Band bottom of a tetragonal array of antidots with space group P4₃22

A particle in the infinite continuum has H = −∇²/(4π²) + V. The cell is spanned by perpendicular vectors of lengths 1, 1 and 1.5. With centres in fractional coordinates, V = 5 in balls of radius 0.27 centred at (0.1, 1/2, 1/4), (1/2, 0.1, 0), (1/2, 0.9, 1/2) and (0.9, 1/2, 3/4); and V = 0 elsewhere. Bound its least energy E₀.

Bounds are rounded outwards (lower ones down, upper ones up), and each term in a sum's upper bound is rounded up. Percentage widths come from the printed numbers.

The balls fill f = 4×(4π/3)×0.27³/1.5 ≈ 0.21986 of the cell. So ⟨V⟩ ≈ 1.0993, its variance is σ² ≈ 4.288, and 0 ≤ E₀ ≤ 1.100. Wave vectors are listed in the reciprocal basis, so exp(2πi G·r) is periodic for integers G = (h, j, l), and |G|² = h² + j² + (4/9)l². The ground state is periodic, and every wave but the constant has kinetic energy t = |G|² ≥ 4/9. Temple's bound fails, since 4/9 doesn't exceed ⟨V⟩. Capping all those t at 4/9 lowers H to 4/9 + V minus 4/9 times the projector on the constant. So E is a lower bound if 4/9 + V − E is positive, with harmonic mean at least 4/9. At E = 0.091 that mean is 1/(0.21986/(4/9 + 4.909) + 0.78014/(4/9 − 0.091)) ≈ 0.4448.

The Fourier coefficients are V(G) = V f F S, where F = 3(sin x − x cos x)/x³ at x = 2π|G| × radius, and S is the mean of exp(−2πi G·r) over the centres. Let w sum |V(G)|² over a set of equivalent G, so that by Parseval the w total σ². Among the first shells, it vanishes for (0, 0, 1), (0, 0, 2) and (1, 1, 2). Off the constant, H ≥ t, so by the Schur complement any E below 4/9 with Σ w/(t − E) ≤ ⟨V⟩ − E is a lower bound. Try E = −0.345, with F and w calculated from unrounded values:

G | count | t | x | F | S | w | w/(t + 0.345) ≤
(1, 0, 0) | 4 | 1 | 1.70 | 0.740 | −0.095 | 0.0242 | 0.0180
(1, 0, 1) | 8 | 13/9 | 2.04 | 0.641 | −0.294 | 0.3436 | 0.1921
(1, 1, 0) | 4 | 2 | 2.40 | 0.531 | −0.809 | 0.8918 | 0.3803
(1, 1, 1) | 8 | 22/9 | 2.65 | 0.452 | 0.294 + 0.294i | 0.3412 | 0.1224
(1, 0, 2) | 8 | 25/9 | 2.83 | 0.398 | −0.905 | 1.2523 | 0.4011

The remaining 1.435, or 33% of σ², has t ≥ 4 and adds at most 0.3303. The total, 1.4442, is under ⟨V⟩ − E ≥ 1.4443, so E₀ ≥ −0.345, which is worse than 0.091, and even than min V.

Now keep all waves below t = Λ, and write [g] for a function's matrix in them. Schur's bound subtracts ([V²] − [V]²)/(Λ − E) from [V]. Capping the kinetic energy at Λ replaces [V] by [1/(Λ + V − E)]⁻¹ − Λ + E, since a positive g is at least [1/g]⁻¹. Either way, E is a lower bound if t plus that matrix has no eigenvalue below E.

waves | Λ | Ritz (upper) | Schur | capped | width/(⟨V⟩ − E₀) | time
1 | 4/9 | 1.10 | −1.33 | 0.09 | 158% | 5 ms
17 | 2 | 0.87 | −0.49 | 0.32 | 86% | 7 ms
45 | 4 | 0.491 | 0.297 | 0.394 | 15% | 13 ms
145 | 76/9 | 0.483 | 0.404 | 0.430 | 8.3% | 0.1 s
375 | 16 | 0.465 | 0.443 | 0.446 | 3.0% | 1.3 s
1009 | 265/9 | 0.4613 | 0.4530 | 0.4537 | 1.2% | 17 s

So 0.4537 ≤ E₀ ≤ 0.4613. The table's percentages take ⟨V⟩ − E₀ as 0.638. From 145 waves on, the width falls about as Λ^−1.6. The Ritz state has kinetic energy 0.27, and 3.9% of its weight in the balls, which fill 22%.

Second-order perturbation theory has Σw/t ≈ 0.0242 + 0.2379 + 0.4459 + 0.1396 + 0.4508, plus at most 0.3588. Its energy, in [−0.558, −0.199], is provably too low.

At other strengths:

V scaled by | ⟨V⟩ | capped, one wave | E₀ from 375 waves
−1 | −1.099 | −4.661 | [−3.026, −2.973]
0.25 | 0.275 | 0.075 | [0.2038, 0.2061]
1 | 1.099 | 0.091 | [0.446, 0.465]
4 | 4.397 | 0.096 | [0.643, 0.724]